Low levels of a potential that changes its power in four dimensions, bounded by tangent power laws

In the continuum in four dimensions, H = −∇² + V(r) (ħ = 1, mass ½), with V(r) = 0.5r√(1 + r). A level (n,ℓ) has n radial nodes and angular momentum ℓ. Bound (0,0), (0,1), (1,0), (1,1), (0,3), (1,2), (2,1), (1,3) and (3,0), with errors relative to each level's kinetic energy.

Bounds are rounded outwards (lower ones down, upper ones up). Errors and gaps come from the printed numbers.

Here V′ = 0.25(2 + 3r)/√(1 + r) is positive, and V″ = 0.125(4 + 3r)/(1 + r)^(3/2). If V is a convex function of h(r), each tangent c + a h lies below V and bounds every level from below, by min–max. Concavity gives upper bounds. Any contact radius t is valid. The tables round the best t, and give the tangent's a and c, the level in the potential a h, and the bound that results. Errors are measured from the middle of the node count's intervals, in the last table.

For h = −1/r, rV″ + 2V′ = 0.125(8 + 24r + 15r²)/(1 + r)^(3/2) is positive, so V is convex in h. Then a = 0.25t²(2 + 3t)/√(1 + t) and c = 0.25t(4 + 5t)/√(1 + t). The Coulomb levels give E ≥ c − 0.25a²/N², with N = n + ℓ + 1.5. This is best where t³V′ = 0.25t³(2 + 3t)/√(1 + t) equals 2N².
level | N | t | a | c | level of a h | lower | error
(0,0) | 1.5 | 1.62 | 2.781 | 3.028 | −0.859 | 2.16 | 46%
(0,1) | 2.5 | 2.2 | 5.8171 | 4.612 | −1.354 | 3.25 | 30%
(1,0) | 2.5 | 2.2 | 5.8171 | 4.612 | −1.354 | 3.25 | 72%
(1,1) | 3.5 | 2.7 | 9.569 | 6.141 | −1.869 | 4.27 | 56%
(0,3) | 4.5 | 3.1 | 13.408 | 7.464 | −2.219 | 5.24 | 18%
(1,2) | 4.5 | 3.1 | 13.408 | 7.464 | −2.219 | 5.24 | 46%
(2,1) | 4.5 | 3.1 | 13.408 | 7.464 | −2.219 | 5.24 | 68%
(1,3) | 5.5 | 3.5 | 18.046 | 8.868 | −2.691 | 6.17 | 39%
(3,0) | 4.5 | 3.1 | 13.408 | 7.464 | −2.219 | 5.24 | 85%

For h = r², rV″ − V′ = −0.125(4 + 6r + 3r²)/(1 + r)^(3/2) is negative, so V is concave in h. Then a = 0.125(2 + 3t)/(t√(1 + t)) and c = 0.125t(2 + t)/√(1 + t). The oscillator gives E ≤ c + M√a, with M = 4n + 2ℓ + 4. This is best where t³V′ = 0.25t³(2 + 3t)/√(1 + t) equals 0.5M².
level | M | t | a | c | level of a h | upper | error
(0,0) | 4 | 1.92 | 0.295651 | 0.5506 | 2.1750 | 2.726 | 7.5%
(0,1) | 6 | 2.4 | 0.25986 | 0.7159 | 3.0586 | 3.775 | 4.9%
(1,0) | 8 | 2.9 | 0.2335 | 0.899 | 3.866 | 4.77 | 9.6%
(1,1) | 10 | 3.3 | 0.21737 | 1.054 | 4.662 | 5.72 | 7.9%
(0,3) | 10 | 3.3 | 0.21737 | 1.0543 | 4.6623 | 5.717 | 2.9%
(1,2) | 12 | 3.6 | 0.20722 | 1.175 | 5.463 | 6.64 | 6.6%
(2,1) | 14 | 4 | 0.1957 | 1.342 | 6.193 | 7.54 | 8.8%
(1,3) | 14 | 4 | 0.1957 | 1.342 | 6.193 | 7.54 | 5.8%
(3,0) | 16 | 4.3 | 0.18814 | 1.471 | 6.940 | 8.42 | 9.8%

For h = r, V″ = 0.125(4 + 3r)/(1 + r)^(3/2) is positive, so V is convex in h. Then a = 0.25(2 + 3t)/√(1 + t) and c = −0.25t²/√(1 + t). By scaling, E ≥ c + ε a^(2/3), where ε is a node-count bound for −∇² + r.
level | ε | t | a | c | level of a h | lower | error
(0,0) | 2.872 | 1.85 | 1.118059 | −0.50683 | 3.09381 | 2.586 | 5.8%
(0,1) | 3.8175 | 2.4 | 1.24735 | −0.7809 | 4.4236 | 3.642 | 4.0%
(1,0) | 4.493 | 2.7 | 1.31268 | −0.9475 | 5.3865 | 4.43 | 8.6%
(1,1) | 5.2629 | 3.1 | 1.395 | −1.187 | 6.571 | 5.38 | 7.1%
(0,3) | 5.429 | 3.2 | 1.41506 | −1.2492 | 6.8428 | 5.593 | 2.5%
(1,2) | 5.9857 | 3.5 | 1.47314 | −1.444 | 7.750 | 6.30 | 6.2%
(2,1) | 6.5415 | 3.8 | 1.529 | −1.648 | 8.682 | 7.03 | 8.2%
(1,3) | 6.6696 | 3.9 | 1.5473 | −1.718 | 8.922 | 7.20 | 5.4%
(3,0) | 7.0977 | 4.1 | 1.58304 | −1.8609 | 9.6408 | 7.77 | 9.6%

For h = r^(3/2), rV″ − V′/2 = −0.125(2 + r)/(1 + r)^(3/2) is negative, so V is concave in h. Then a = (2 + 3t)/(6√t √(1 + t)) and c = t/(6√(1 + t)). By scaling, E ≤ c + ε a^(4/7), where ε is a node-count bound for −∇² + r^(3/2).
level | ε | t | a | c | level of a h | upper | error
(0,0) | 3.4934 | 1.88 | 0.54723 | 0.1846 | 2.4753 | 2.660 | 1.2%
(0,1) | 4.9868 | 2.4 | 0.536774 | 0.21693 | 3.49476 | 3.7117 | 0.65%
(1,0) | 6.2805 | 2.8 | 0.53139 | 0.2394 | 4.3761 | 4.616 | 1.3%
(1,1) | 7.6427 | 3.2 | 0.52736 | 0.2602 | 5.3021 | 5.563 | 0.94%
(0,3) | 7.7803 | 3.2 | 0.527360 | 0.26024 | 5.39760 | 5.6579 | 0.29%
(1,2) | 8.9709 | 3.6 | 0.52424 | 0.2798 | 6.2025 | 6.483 | 0.71%
(2,1) | 10.161 | 3.9 | 0.522323 | 0.2936 | 7.0107 | 7.305 | 0.94%
(1,3) | 10.27 | 3.9 | 0.522323 | 0.2936 | 7.0859 | 7.380 | 0.56%
(3,0) | 11.352 | 4.2 | 0.52069 | 0.3070 | 7.8184 | 8.126 | 1.1%

A validated node count gives the true levels. They are shown with the gap between the best bounds above, the uncertified kinetic energy and mean radius, and the local power 1 + rV″/V′ there:
level | E between | envelope gap | ⟨T⟩ | ⟨r⟩ | power
(0,0) | 2.6469 and 2.6470 | 7.0% | 1.06 | 1.82 | 1.41
(0,1) | 3.70199 and 3.70200 | 4.6% | 1.50 | 2.35 | 1.43
(1,0) | 4.5910 and 4.5911 | 9.9% | 1.87 | 2.68 | 1.44
(1,1) | 5.5415 and 5.5416 | 8.1% | 2.27 | 3.08 | 1.44
(0,3) | 5.65113 and 5.65114 | 2.8% | 2.31 | 3.20 | 1.45
(1,2) | 6.4641 and 6.4642 | 6.9% | 2.66 | 3.46 | 1.45
(2,1) | 7.2769 and 7.2770 | 9.2% | 3.00 | 3.72 | 1.45
(1,3) | 7.3631 and 7.3632 | 5.9% | 3.03 | 3.81 | 1.46
(3,0) | 8.0905 and 8.0906 | 11% | 3.35 | 3.97 | 1.46

Of the eight steps between these levels in order of energy, the envelopes prove (0,0) < (0,1), (0,1) < (1,0), (1,0) < (1,1), (1,1) < (0,3), (0,3) < (1,2), (1,2) < (2,1) and (1,3) < (3,0).